Three-photon Rabi model with a Kerr term: can a converged truncation be trusted?

A doublet (σz = ±1, σ₊ = σ₋† = |↑⟩⟨↓|) couples to an untruncated oscillator a. In units of a's quantum,
H = a†a + 2.5σz + 0.003125a†²a² + 0.05(a³ + a†³)(σ₊ + σ₋).
Among the states that H connects to |0,↓⟩ (no quanta), the lowest level seems to settle when a few are kept. Is that plateau the sector's ground energy?

Bounds are rounded outwards (lower ones down, upper ones up). Gaps and percentages come from the printed numbers, and the percentage for the plateau is rounded up.

a³σ₊ annihilates |0,↓⟩, and a†³σ₊ and a†³σ₋ alternately generate |0,↓⟩, |3,↑⟩, |6,↓⟩, |9,↑⟩, |12,↓⟩, …. In this chain d(n) = ⟨n|H|n⟩ and β(n) = ⟨n−1|H|n⟩², counting sites from 0.
|6j,↓⟩: d(2j) = 6j − 2.5 + 0.003125(6j)(6j−1) = 0.1125j² + 5.98125j − 2.5, β(2j) = 0.0025(6j)(6j−1)(6j−2).
|6j+3,↑⟩: d(2j+1) = (6j+3) + 2.5 + 0.003125(6j+3)(6j+2) = 0.1125j² + 6.09375j + 5.51875, β(2j+1) = 0.0025(6j+3)(6j+2)(6j+1).
Thus d = −2.5, 5.51875, 3.59375, 11.725, 9.9125, 18.15625, 16.45625, 24.8125, … and β = 0, 0.015, 0.3, 1.26, 3.3, 6.825, 12.24, 19.95, ….

Cut after sites 1, 2, 3, 4, 6 and 8, the chain gives the upper bounds −2.50187017, −2.50188172, −2.50188189, −2.50188189, −2.50188189 and −2.50188189.

Further along, a flat wave of alternating sign has about this energy:
n | (d(n) + d(n+1))/2 | β(n+1) | β(n+2) | mean d minus both √β
2 | 7.659375 | 1.26 | 3.3 | 4.72
4 | 14.034375 | 6.825 | 12.24 | 7.92
10 | 34.509375 | 81.84 | 107.1 | 15.1
20 | 73.134375 | 595.665 | 686.4 | 22.5
40 | 167.259375 | 4539.315 | 4882.5 | 30.0
100 | 584.634375 | 68858.265 | 70930.8 | 55.9
200 | 1730.259375 | 545416.515 | 553611.3 | 248
400 | 5709.009375 | 4341633.015 | 4374222.3 | 1534

For any weight q > 0, a link can lower the energy by at most qψ(n)² + (β/q)ψ(n−1)², by a completed square. So H ≥ diag R, with R(n) = d(n) − q(n) − β(n+1)/q(n+1) and q(0) = 0. The weights q(2j) = 0.0025(6j)(6j−1) and q(2j+1) = 0.0025(6j+3)(6j+2) give
R(2j) = 0.1125j² + 5.98125j − 2.5 − 0.0025(6j)(6j−1) − (6j+1) = 0.0225j² − 0.00375j − 3.5,
R(2j+1) = 0.1125j² + 6.09375j + 5.51875 − 0.0025(6j+3)(6j+2) − (6j+4) = 0.0225j² + 0.01875j + 1.50375.
So the lowest energy is E ≥ R(0) = −3.5.

Now keep up to 13 sites exact. Beyond site 12, R(n) ≥ R(14) = −2.42375 ≥ x = −2.5019, so there the pivots of H − x, eliminated inwards by p(n) = d(n) − x − β(n+1)/p(n+1), are at least q(n). From q(13) = 3.705, rounding down:
p(12): 39.9394 − 137.085/3.705 → 2.9394
p(11): 41.3019 − 107.1/2.9394 → 4.86589
p(10): 32.72065 − 81.84/4.86589 → 15.90152
p(9): 34.19565 − 60.9/15.90152 → 30.36582
p(8): 25.7269 − 43.875/30.36582 → 24.28201
p(7): 27.3144 − 30.36/24.28201 → 26.06409
p(6): 18.95815 − 19.95/26.06409 → 18.19272
p(5): 20.65815 − 12.24/18.19272 → 19.98535
p(4): 12.4144 − 6.825/19.98535 → 12.07289
p(3): 14.2269 − 3.3/12.07289 → 13.95356
p(2): 6.09565 − 1.26/13.95356 → 6.00535
p(1): 8.02065 − 0.3/6.00535 → 7.97069
p(0): 0.0019 − 0.015/7.97069 → 0.00001
All are positive, so E ≥ −2.5019. Each row below is a separate certificate, whose pivots keep more digits than the worked ones. With S = d(0) − E ≈ 0.00188:
last site kept | lower (pivots) | upper (chain cut there) | gap/S | time
1 | −3.49 (tail) | −2.50 | 527 | 5 ms
2 | −3.44 | −2.50 | 500 | 6 ms
4 | −3.31 | −2.50 | 431 | 5 ms
7 | −3.16 (tail) | −2.50 | 351 | 4 ms
9 | −2.96 (tail) | −2.50 | 245 | 5 ms
12 | −2.5018818981 | −2.5018818980 | 5.3e-8 | 6 ms
(tail): set by the least R further out.

So the plateau is the lowest level, to within 0.0005% of S. The last trial state peaks on site 0, |0,↓⟩, with ⟨a†a⟩ ≈ 7.20e-4 and ⟨σz⟩ ≈ −1.000 (uncertified). The first bound is short by 53091% of S.